Bounds on the spin states of a triangle of two-orbital ions with three electrons

The cluster has six orbitals and three electrons, with model parameters in eV:
- ions A, B and C: orbitals a and b at ε = 0; U = 2.5, J = 0.5
Each atom has Σ εᵢnᵢ + U Σ nᵢ↑nᵢ↓, plus Kanamori's (U − 5J/2)nᵢnⱼ − 2J Sᵢ·Sⱼ + J(c†ᵢ↑c†ᵢ↓cⱼ↓cⱼ↑ + h.c.) for each pair of its orbitals. The hopping −t Σσ (c†ᵢσ cⱼσ + h.c.) has t = 0.8 for A(a)–B(a), B(a)–C(a) and A(a)–C(a); t = 0.4 for A(b)–B(b), B(b)–C(b) and A(b)–C(b).

E(S) is this finite model's lowest energy with total spin S. Which spin is lowest, and how much of the Hilbert space does a proof need?

Bounds are rounded outwards (lower ones down, upper ones up, after a tiny safety margin that can shift even round values). Differences and percentages come from the printed numbers.

Write n(s) for an atom with n electrons and spin s. The atomic multiplets used below are
- A, B and C: 0(0) at 0; 1(1/2) at 0; 2(1) at 1; 2(0) at 2 and 3; 3(1/2) at 5

Sort the states of spin S into classes by the multiplet on each atom, merging classes that differ by a symmetry of the bond pattern. If a state's parts have lengths xₖ, then ⟨H⟩ ≥ Σ fₖxₖ² − 2Σ τₖₗxₖxₗ, where fₖ is class k's atomic energy and τₖₗ, for l < k, is the norm of the hopping between two classes. So this comparison matrix's lowest eigenvalue bounds E(S) from below. H also conserves the parity of the electron count in each of {A(a), B(a), C(a)} and {A(b), B(b), C(b)}, so each parity sector can have its own matrix, and E(S) is at least the least of their bounds. Numerically a lowest state lies in (even, odd) for S = 1/2 and (odd, even) for S = 3/2. There the matrix has five classes for S = 1/2 and two classes for S = 3/2. Hopping within a class lowers f by the amount shown.

class | A B C | f | τ to earlier rows, S = 1/2 | τ to earlier rows, S = 3/2 | x² at the bound, S = 1/2 | true weight
1 | 1(1/2) 1(1/2) 1(1/2) | 0 | – | – | 0.393 | 0.398
2 | 2(1) 1(1/2) 0(0) | 1 | 1.47 to 1, 1.00 within | 1.50 to 1, 1.06 within | 0.321 | 0.356
3 | 2(0) 1(1/2) 0(0) | 2 | 1.50 to 1, 0.775 to 2, 1.11 within | no such state | 0.185 | 0.159
4 | 2(0) 1(1/2) 0(0) | 3 | 1.33 to 1, 0.693 to 2, 0.447 to 3, 0.529 within | no such state | 0.075 | 0.061
5 | 3(1/2) 0(0) 0(0) | 5 | 1.39 to 2, 0.894 to 3, 0.400 to 4 | no such state | 0.026 | 0.026

With their entries unrounded, the matrices' lowest eigenvalues are at least −2.941 and −1.527. Next, keep all states below a cut in f. Alone they give an upper bound. Keeping their coupling to the rest, whose own block is replaced by floors from its comparison matrix, gives a lower bound. For S = 1/2 the cuts keep 16 and 52 of 70 states. The last row is a verified diagonalization, and the others took 0.08 s in all.

method | E(1/2) | E(3/2)
classes by charge alone | ≥ −2.835 | ≥ −1.527
classes by multiplet | ≥ −3.110 | ≥ −1.527
classes by multiplet and parity | ≥ −2.941 | ≥ −1.527
cut at 1 eV | [−2.941, 0.001] | [−1.527, 0.001]
cut at 3 eV | [−2.741, −2.170] | [−1.418, −1.417]
all states | [−2.7195, −2.7194] | [−1.4174, −1.4173]

For S = 1/2 the multiplet bound in the sector shown misses the last row's upper end by 0.2216 eV, or 8.1% of |E(1/2)|, which measures the gain from hopping. Making the true state's couplings between classes all negative changes nothing, so the slack comes from its parts not attaining the norms and floors. Finer classes needn't help: for S = 1/2, splitting the charge classes by multiplet lowers the bound. The ground state is a doublet, and the quartet is 1302.0 to 1302.2 meV higher. Given its upper bound, the rows down to classes by charge alone already exclude the other spin shown.

With every hopping scaled, the bound by multiplet and parity and a numerical eigenvector give these brackets.

factor | E(1/2) | E(3/2) | width/|E(1/2)|
0.25 | [−0.296, −0.270] | [−0.157, −0.145] | 9.6%
0.5 | [−1.046, −0.962] | [−0.550, −0.505] | 8.7%
1.5 | [−4.975, −4.613] | [−2.558, −2.388] | 7.8%
2 | [−7.053, −6.553] | [−3.604, −3.373] | 7.6%